The ground-state spin of Mn₆ as a doubly bridged pair of triangles

All 6 sites are Mn²⁺ (s = 5/2). H = Σ J Sᵢ·Sⱼ over 8 bonds (model values, cm⁻¹):
J = 2 on 1–2, 1–3, 2–3, 4–5, 4–6, 5–6
J = 1 on 2–5, 3–4
Without diagonalizing, which total spin from 0 to 15 has the least energy E(S)? M is the total Sᶻ.

Bounds are rounded outwards (lower ones down, upper ones up) unless marked “about”. Differences and the percentage come from the printed bounds.

Lieb–Mattis fails on the loop 1–2–3–1, with its 3 antiferromagnetic bonds. A best collinear state turns 2, 4 down and frustrates 1–3, 5–6, for an energy −87.5 + 2×25 = −37.5 and |M| = 5. Others tie with it at |M| = 0.

S(A) sums the spins on the sites A, and a ⊗ b → c gives the sizes of two spins and of their sum. In a coupled state Sᵢ acts as gᵢS(A) (projection theorem), with g = 1 at first. Joining A to B adds the energy K times the product S(A)·S(B), where K = Σ J gᵢgⱼ over the bonds between them:
  S₁ with S₃, 5/2 ⊗ 5/2 → 3: product (12 − 8.75 − 8.75)/2 = −2.75, K = 2, energy −5.5; g scales by 1/2 and 1/2.
  S₄ with S₆, 5/2 ⊗ 5/2 → 3: product (12 − 8.75 − 8.75)/2 = −2.75, K = 2, energy −5.5; g scales by 1/2 and 1/2.
  S(1,3) with S₅, 3 ⊗ 5/2 → 11/2: product (35.75 − 12 − 8.75)/2 = 7.5, K = 0, energy 0; g scales by (12 + 7.5)/35.75 = 6/11 and 5/11.
  S₂ with S(4,6), 5/2 ⊗ 3 → 11/2: product (35.75 − 8.75 − 12)/2 = 7.5, K = 0, energy 0; g scales by (8.75 + 7.5)/35.75 = 5/11 and 6/11.
  S(1,3,5) with S(2,4,6), 11/2 ⊗ 11/2 → 0: product (0 − 35.75 − 35.75)/2 = −35.75, K = 4×2×(3/11)×(5/11) + 1×(3/11)×(3/11) + 1×(5/11)×(5/11) = 14/11, energy −45.5.
So min E ≤ −2×5.5 − 45.5 = −56.5, with S = 0. A matrix-product state certifies E(0) ≤ −61.748. Any sector with a lower bound above that is out.

Split H − 5M into solvable pieces, whose minima add up to a lower bound. M′ is a piece's own M:
  S₂·S₅ is least at 5/2 ⊗ 5/2 → 0: −8.75; likewise S₃·S₄
  S(1,2,3)² − 5M′ is least at spin 3/2: 3.75 − 5×(3/2) = −3.75; likewise S(4,5,6)²
The pieces' fields total 5 on every site. Subtract the squares' s(s+1) terms, 52.5. The sum is −2×8.75 − 2×3.75 − 52.5 = −77.5, so at M = S, E(S) ≥ −77.5 + 5S. That reaches −61.748 at S ≈ 3.15, and excludes S ≥ 4.

A moment bound minimizes ⟨H⟩ requiring only ⟨O†O⟩ ≥ 0 for spin polynomials O of a given degree (at degree 3, scalars and vectors on connected sites), and that S² acts as S(S+1) in the moments used. Optimality adds two facts about a sector's lowest state: ⟨[H, Sᵢ·Sⱼ×Sₖ]⟩ = 0, and ⟨[O, [H, O]]⟩ ≥ 0 for O = Σ c Sᵢ·Sⱼ. Certified bounds on E(S) (costs are for S = 0), with a dash where one wasn't run:
S | multiplets | degree 1 (6 moments, <0.1 s) ≥ | degree 2 (45, <0.1 s) ≥ | + optimality (45, <0.1 s) ≥ | + degree 3 (157, 0.3 s) ≥ | trial ≤
0 | 111 | −70.001 | −62.945 | −62.592 | −61.828 | −61.748
1 | 315 | −69.001 | −61.941 | −61.641 | −60.892 | −60.751
2 | 475 | −67.001 | −59.898 | – | – | –
3 | 575 | −64.001 | −56.810 | – | – | –
The spins not listed are already excluded.

Degree 1 removes none; degree 2 removes S = 2 and 3; optimality removes S = 1. E(0) is enclosed to 0.08 cm⁻¹ (0.13% of 61.748). So the ground state has S = 0. The lowest level of another spin lies between −60.892 + 61.748 = 0.856 and −60.751 + 61.828 = 1.077 cm⁻¹ higher. In H − hM, no higher spin crosses before h = 0.856 cm⁻¹, about 0.92 T at g = 2 (0.9337 cm⁻¹ per tesla).

Uncertified, symmetrized ⟨Sᵢ·Sⱼ⟩ at S = 0 in the last relaxation (trial state in brackets), for one bond of each symmetry class: −4.34 (−4.31) on 1–2, −3.54 (−3.54) on 2–3, −6.49 (−6.57) on 2–5.